Ground-state phase diagram of the Ising model on the chain

The infinite chain has a site at every integer x, and R is the distance between two sites. Each site has a spin σ = ±1, and H = Σ J σᵢσⱼ + Σ Y σᵢσⱼσₖσₗ, counting each pair once, with couplings labelled by symmetry class. Y acts on every image of the straight row −2, 0, 1, 2 (2 per site).

class | R² | example | pairs per site
1 | 1 | 0 to 1 | 1
2 | 4 | 0 to 2 | 1

Bound the ground-state energy per site, E₀, for all real J₁, J₂ and Y.

With spatial averages C = ⟨σᵢσⱼ⟩ and U = ⟨σᵢσⱼσₖσₗ⟩, the energy per site is E = J₁C₁ + J₂C₂ + 2YU. An inequality that holds in every state of a small cluster can be averaged over all the cluster's symmetry images. That makes it a linear constraint on these moments in any configuration, periodic or not. Below, a, b, c, … are the values on a cluster's sites, in order, and brackets give the classes of their pairs.

On the straight row a at 0, b at 1, c at 2 [ab, bc in class 1; ac in 2], ⟨(a−b+c)²⟩ = 3 − 4C₁ + 2C₂ ≥ 1, as the sum is odd, so L₁ = 1 − 2C₁ + C₂ ≥ 0.
On the sites of L₁, (a+b+c)² ≥ 1 gives L₂ = 1 + 2C₁ + C₂ ≥ 0.
On the straight row a at −2, b at 0, c at 1, d at 2, add these lines, whose means follow the arrows:
  −cd → −C₁
  −ab → −C₂
  abcd → U
Over 2⁴ states the least sum is −1, so L₃ = 1 − C₁ − C₂ + U ≥ 0.
On the sites of L₃, add:
  cd → C₁
  −ab → −C₂
  −abcd → −U
Over 2⁴ states the least sum is −1, so L₄ = 1 + C₁ − C₂ − U ≥ 0.
On the straight row a at −1, b at 0, c at 1, d at 2, e at 3, add:
  bd → C₂
  −(abce + acde) → −2U
Over 2⁵ states the least sum is −1, so L₅ = 1 + C₂ − 2U ≥ 0.
On the sites of L₅, add:
  bd → C₂
  abce + acde → 2U
Over 2⁵ states the least sum is −1, so L₆ = 1 + C₂ + 2U ≥ 0.

These enclose a polytope with 5 vertices. As E is linear, its least value at a vertex bounds E₀ from below.

vertex | k with Lₖ = 0 | C₁ | C₂ | U | E
I | 1, 3, 4, 5 | 1 | 1 | 1 | J₁ + J₂ + 2Y
II | 2, 3, 4, 6 | −1 | 1 | −1 | J₂ − J₁ − 2Y
III | 1, 2, 5, 6 | 0 | −1 | 0 | −J₂
IV | 1, 3, 6 | 1/2 | 0 | −1/2 | (J₁ − 2Y)/2
V | 2, 4, 5 | −1/2 | 0 | 1/2 | (2Y − J₁)/2

Periodic structures realize these:
I: σ = +1 everywhere.
II: σ = −1 only where x ≡ 0 mod 2 (2-site cell).
III: σ = −1 only where x ≡ 0, 1 mod 4 (4-site cell).
IV: σ = −1 only where x ≡ 0, 1, 2, 3 mod 8 (8-site cell).
V: σ = −1 only where x ≡ 0, 1, 3, 6 mod 8 (8-site cell).

As all 5 are realized, the bound is always exact. A realized vertex is a ground state wherever no adjacent vertex (in brackets) is lower:
I: J₁ + 2Y ≤ 0 (II), J₁ + 2J₂ + 2Y ≤ 0 (III), J₁ + 2J₂ + 6Y ≤ 0 (IV), 3J₁ + 2J₂ + 2Y ≤ 0 (V).
II: J₁ + 2Y ≥ 0 (I), J₁ + 2Y ≥ 2J₂ (III), 3J₁ + 2Y ≥ 2J₂ (IV), J₁ + 6Y ≥ 2J₂ (V).
III: J₁ + 2J₂ + 2Y ≥ 0 (I), 2J₂ ≥ J₁ + 2Y (II), J₁ + 2J₂ ≥ 2Y (IV), 2J₂ + 2Y ≥ J₁ (V).
IV: J₁ + 2J₂ + 6Y ≥ 0 (I), 2J₂ ≥ 3J₁ + 2Y (II), 2Y ≥ J₁ + 2J₂ (III).
V: 3J₁ + 2J₂ + 2Y ≥ 0 (I), 2J₂ ≥ J₁ + 6Y (II), J₁ ≥ 2J₂ + 2Y (III).

The last table starts from the box in which each moment has its own range, and admits the Lₖ by cluster size. It counts the region's vertices and those that a structure realizes. The searches whose results were kept took 0.3 s.

inequalities | vertices | realized | relative volume
none | 8 | 2 | 6.00
up to 3 sites | 6 | 2 | 3.00
up to 4 sites | 6 | 2 | 1.67
up to 5 sites | 5 | 5 | 1.00